Casimir bounds for a Heisenberg magnet in a field on an infinite decorated chain of three sites per cell

Site i has spin sᵢ and spin vector Sᵢ (ħ = 1). H is the sum of h over all shifts of the site numbers by multiples of 3. Enclose the ground-state energy per cell, e₀, for
  h = S₁·S₂ + S₁·S₃ + S₁·S₄ + S₂·S₄ − (5/2)(S₁ᶻ + S₂ᶻ + S₃ᶻ), with all spins 1/2

Bounds are rounded outwards (lower ones down, upper ones up). Percentages come from the rounded numbers as printed.

Giving each term its own lowest eigenvalue, e₀ ≥ −27/4. Larger blocks can do better, and the addition of angular momenta solves some of them. Translates of a term count as the same term.

If the spins of two groups of sites add up to p ≥ q, the scalar product of their spin vectors is at least −q(p + 1). Two groups of sites whose spins add up to p and q have, at total spin S, a scalar product of at least [S(S+1) − p(p+1) − q(q+1)]/2. When a block's field μ equals one of its allowed values of S, S(S+1)/2 − μS is least there. Allowing single bonds to take shares of the field, write h as the sum of the left sides in
  −S₂ᶻ ≥ −1/2
  (3/2)(−S₃ᶻ) ≥ −3/4
  S₄·S₁ ≥ −(1/2)·(3/2) = −3/4
  S₄·S₂ − (S₂ + S₄)ᶻ ≥ (2 − 2·(3/4))/2 − 1 = −3/4
  (1/2)S₁·S₂ ≥ −(1/2)·(1/2)·(3/2) = −3/8
  (1/2)[S₁·S₂ − (S₁ + S₂)ᶻ] ≥ (1/2)[(2 − 2·(3/4))/2 − 1] = −3/8
  S₁·S₃ − (S₁ + S₃)ᶻ ≥ −3/4
The shared terms add up: −1 − 1 − 1/2 = −5/2 for S₂ᶻ; −3/2 − 1 = −5/2 for S₃ᶻ; −1 − 1/2 − 1 = −5/2 for S₁ᶻ; 1/2 + 1/2 = 1 for S₁·S₂. So e₀ ≥ −17/4 = −4.25.

Allowing stars (a site with some of its neighbours), write h as the sum of the left sides in
  −S₃ᶻ ≥ −1/2
  (1/4)[S₄·S₁ − (S₁ + S₄)ᶻ] ≥ (1/4)[(2 − 2·(3/4))/2 − 1] = −3/16
  (5/24)S₄·(S₁ + S₇) ≥ −(5/24)·(1/2)·2 = −5/24
  (1/3)[S₄·(S₂ + S₅) − (3/2)(S₂ + S₄ + S₅)ᶻ] ≥ (1/3)[(15/4 − 3/4 − 2)/2 − 9/4] = −7/12
  (1/2)[S₄·(S₂ + S₆) − (3/2)(S₂ + S₄ + S₆)ᶻ] ≥ (1/2)[(15/4 − 3/4 − 2)/2 − 9/4] = −7/8
  (1/2)[S₁·(S₂ + S₃) − (3/2)(S₁ + S₂ + S₃)ᶻ] ≥ −7/8
  (1/6)S₄·(S₁ + S₂ + S₅ + S₇) ≥ −(1/6)·(1/2)·3 = −1/4
Here −1 − (1/2)·(3/2) − (1/2)·(3/2) = −5/2 for S₃ᶻ; 1/4 + (5/24)·2 + (1/6)·2 = 1 for S₁·S₄; −(1/4)·2 − (1/3)·(3/2) − (1/2)·(3/2) − (1/2)·(3/2) = −5/2 for S₁ᶻ; 1/3 + 1/2 + 1/6 = 1 for S₂·S₄, S₁·S₂; −(1/3)·3 − (1/2)·(3/2) − (1/2)·(3/2) = −5/2 for S₂ᶻ; 1/2 + 1/2 = 1 for S₁·S₃. So e₀ ≥ −167/48 ≥ −3.4792.

Over all pairs of a group with total spin S, Σ Sᵢ·Sⱼ = [S(S+1) − Σ sᵢ(sᵢ+1)]/2. Allowing fully connected groups, write h as the sum of the left sides in
  (8/9)(−S₃ᶻ) ≥ −4/9
  (11/36)S₄·(S₁ + S₇) ≥ −(11/36)·(1/2)·2 = −11/36
  (7/18)[S₄·(S₂ + S₆) − (3/2)(S₂ + S₄ + S₆)ᶻ] ≥ (7/18)[(15/4 − 3/4 − 2)/2 − 9/4] = −49/72
  (7/18)[S₁·(S₂ + S₃) − (3/2)(S₁ + S₂ + S₃)ᶻ] ≥ −49/72
  (2/9)[S₄·(S₂ + S₅ + S₆) − 2(S₂ + S₄ + S₅ + S₆)ᶻ] ≥ (2/9)[(6 − 3/4 − 15/4)/2 − 4] = −13/18
  (5/54)[S₁·S₂ + S₁·S₄ + S₂·S₄] ≥ (5/54)(3/4 − 3·(3/4))/2 = −5/72
  (8/27)[S₁·S₂ + S₁·S₄ + S₂·S₄ − (3/2)(S₁ + S₂ + S₄)ᶻ] ≥ (8/27)[(15/4 − 3·(3/4))/2 − 9/4] = −4/9
Here −8/9 − (7/18)·(3/2) − (7/18)·(3/2) − (2/9)·2 = −5/2 for S₃ᶻ; (11/36)·2 + 5/54 + 8/27 = 1 for S₁·S₄; 7/18 + 2/9 + 5/54 + 8/27 = 1 for S₂·S₄, S₁·S₂; 7/18 + 7/18 + 2/9 = 1 for S₁·S₃; −(7/18)·(3/2) − (7/18)·(3/2) − (2/9)·2 − (8/27)·3 = −5/2 for S₁ᶻ; −(7/18)·(3/2) − (7/18)·(3/2) − (2/9)·4 − (8/27)·(3/2) = −5/2 for S₂ᶻ. So e₀ ≥ −241/72 ≥ −3.3473.

For an upper bound, take the state, repeated every six sites, with
  S₄ + S₅ + S₈ + S₉ (spin 2) and S₇ coupled to spin 3/2 up, with scalar product −3/2 and ⟨S₄ᶻ⟩ = ⟨S₅ᶻ⟩ = ⟨S₈ᶻ⟩ = ⟨S₉ᶻ⟩ = 9/20, ⟨S₇ᶻ⟩ = −3/10
  S₆ᶻ = 1/2
In a group of sites at its largest spin p, Sᵢ acts as sᵢ/p times the group's spin, and an inner bond gives sᵢsⱼ. The moments follow from a rule: if spins p and q are coupled to total spin S with Sᶻ = S, the first has the mean z component [S(S+1) + p(p+1) − q(q+1)]/(2S + 2). A bond between separate factors of the state gives ⟨Sᵢᶻ⟩⟨Sⱼᶻ⟩. Two cells give e₀ ≤ [−3/8 − 3/8 + (−3/10)·(9/20) + (9/20)·(9/20) + 1/4 + (9/20)·(1/2) − 3/8 − 3/8 − (5/2)·2]/2 = −2383/800 ≤ −2.9787.

Hence −3.3473 ≤ e₀ ≤ −2.9787, a gap of 12% of the trial energy's depth below the spectrum's mean (at 0). A ring of 12 sites gives −3.080 (uncertified).